A lower bound from overlapping impurity models for a 16-site piece of the square lattice in the Hubbard model

The sites, with one orbital each, lie on a square grid:

             1
         2   3
     4   5   6   7
 8   9      10  11  12
13  14          15  16

The 19 nearest-neighbour bonds are 2–3, 4–5–6–7, 8–9, 10–11–12, 13–14, 15–16, 1–3, 2–5, 3–6, 4–9, 6–10, 7–11, 8–13, 9–14, 11–15 and 12–16. The Hamiltonian is H = −t Σ hᵢⱼ + U Σ nᵢ↑nᵢ↓, where hᵢⱼ = Σσ (c†ᵢσ cⱼσ + h.c.) hops along a bond. Here t = 1 and U = 4, so energies are in units of t.

We bound E₀, the lowest energy of this finite lattice model with eight electrons, by writing H as small impurity models plus free electrons.

Bounds are rounded outwards (lower ones down, upper ones up, after a tiny safety margin that can shift even round values). Gaps and their percentages come from the printed numbers.

The one-electron levels are ±2.683, ±2.221, ±2.046, ±1.181, ±1.073, ±0.366 and 0 (four times), so eight free electrons close a shell below a gap of 0.108. The best determinant found, with Sᶻ = 1, gives −12.490 and a matrix-product state of bond dimension 320 gives E₀ ≤ −13.735. The difference, 1.245, serves as the correlation energy.

Let P be the spin-summed density matrix of free electrons at a temperature τ. For τ = 2, the best of seven tried for single sites, the chemical potential is −2.48 and the occupations, each rounded from its full value, are 1.05, 0.94, 0.89, 0.69, 0.66, 0.52, 0.45 (×4), 0.39, 0.29, 0.28, 0.19, 0.17 and 0.14. In P, site i is tied to just one other orbital, its bath fᵢ ∝ Σ Pᵢⱼcⱼ over j ≠ i. Since 4n↑n↓ = 2(n − 1)² + 2(n − 1), we take from H, for each site, the two-orbital piece 2(nᵢ − 1)² − vΣσ(c†ᵢσfᵢσ + h.c.) + a(nᵢ − 1) + b(Σσ f†ᵢσfᵢσ − 1), with fᵢ normalized. What remains has no interaction, and the lowest energies of all the parts add up to a lower bound, although the fᵢ overlap. A piece's lowest energy is taken over all electron numbers. Below, fᵢ is row i of 100P, rounded and without its smallest entries, for the first of the equivalent sites; v, a and b are tuned; and the slack is the piece's mean in the symmetry-averaged trial state less its bound.

sites | fᵢ ∝ | v | a | b | energy ≥ | slack
1 | 17c₃ + 2c₂ + 2c₆ | 0 | 2 | 0 | −0.0001 | 0.016
2 | 17c₃ + 17c₅ + 4c₆ + 2c₁ + 2c₄ | 0.6 | 2.53 | 0.31 | −1.0301 | 0.063
3 | 17c₁ + 17c₂ + 17c₆ + 4c₅ + 2c₇ + 2c₁₀ | 0.71 | 2.31 | 0.41 | −1.0718 | 0.103
4 | 17c₅ + 17c₉ + 2c₂ + 2c₆ + 2c₈ + 2c₁₄ | 0.63 | 2.57 | 0.32 | −1.0917 | 0.119
5 | 17c₂ + 17c₄ + 17c₆ + 4c₃ + 2c₇ + 2c₉ + 2c₁₀ | 0.73 | 2.41 | 0.41 | −1.1413 | 0.101
6 | 17c₃ + 17c₅ + 17c₇ + 17c₁₀ + 4c₂ + 4c₁₁ + 2c₁ + 2c₄ | 0.9 | 2.31 | 0.55 | −1.3418 | 0.079
7, 10 | 17c₆ + 17c₁₁ + 4c₁₀ + 2c₃ + 2c₅ + 2c₁₂ + 2c₁₅ | 0.57 | 2.54 | 0.29 | −0.9986 | 0.077
8, 14 | 17c₉ + 17c₁₃ + 4c₁₄ + 2c₄ | 0.69 | 2.59 | 0.36 | −1.1792 | 0.033
9 | 17c₄ + 17c₈ + 17c₁₄ + 4c₁₃ + 2c₅ | 0.9 | 2.5 | 0.53 | −1.4188 | 0.030
11 | 17c₇ + 17c₁₀ + 17c₁₂ + 17c₁₅ + 4c₆ + 4c₁₆ | 1.08 | 2.46 | 0.69 | −1.6623 | 0.053
12, 15 | 17c₁₁ + 17c₁₆ + 4c₁₅ + 2c₇ + 2c₁₀ | 0.64 | 2.5 | 0.34 | −1.0650 | 0.056
13 | 17c₈ + 17c₁₄ + 4c₉ | 0.74 | 2.63 | 0.4 | −1.2639 | 0.045
16 | 17c₁₂ + 17c₁₅ + 4c₁₁ | 0.75 | 2.56 | 0.41 | −1.2405 | 0.075

The 16 pieces add up to at least −17.7479. H's one-body matrix less theirs has eigenvalues e = −3.818, −3.414, −3.293, −2.920, −2.918, −2.914, −2.909, −2.882, −2.825, −2.798, −2.739, −2.732, −2.718, −2.624, −2.359 and −1.687, and the remainder is Σ e(n − 1) over those orbitals, plus (U/2)(8 − 16) = −16. With 8 electrons Σ e(n − 1) is at least 18.660, so E₀ ≥ −16 + 18.66 − 17.7479 = −15.0879. The 16 pieces' slacks add up to 1.016, which is 75% of the 1.3529 between this and the upper bound. The pieces take so much hopping that the gap at the Fermi level shrinks from 0.108 to almost nothing in the remainder.

With P unrounded, τ sets how far the baths reach. A piece can also be a bond with its baths (orthogonalized to it and each other), any one-body terms and tuned shares of U. Each bound is found and verified in about 0.5 s for sites and 2.0 s for bonds, and gaps are shares of the correlation energy.

τ | neighbours' share of Σ Pᵢⱼ², i ≠ j | E₀ ≥ from 16 sites | gap | E₀ ≥ from 19 bonds | gap
0.1 | 70% | −15.168 | 115% | −14.598 | 69%
0.2 | 71% | −15.095 | 109% | −14.603 | 70%
0.3 | 73% | −15.092 | 109% | −14.593 | 69%
0.5 | 78% | −15.104 | 110% | −14.534 | 64%
0.7 | 84% | −15.106 | 110% | −14.494 | 61%
1 | 89% | −15.085 | 108% | −14.500 | 61%
2 | 96% | −15.022 | 103% | −14.602 | 70%

Without baths, the bounds and gaps are −16.264 (203%) for sites, −16.214 (199%) for bonds, −15.314 (127%) for triples and −14.769 (83%) for connected sets of four. At best, −14.494 ≤ E₀ ≤ −13.735. At other U, the best of those temperatures give:

U | best determinant | E₀ ≤ | τ | E₀ ≥ from sites | gap | τ | E₀ ≥ from bonds | gap
0.5 | −15.7223 | −15.7577 | 0.1 | −15.9868 | 647% | 0.1 | −15.8315 | 208%
1 | −15.198 | −15.320 | 0.1 | −15.782 | 379% | 0.1 | −15.512 | 157%
2 | −14.265 | −14.633 | 0.2 | −15.482 | 231% | 0.1 | −15.079 | 121%
8 | −10.468 | −12.800 | 2 | −14.486 | 72% | 1 | −13.908 | 48%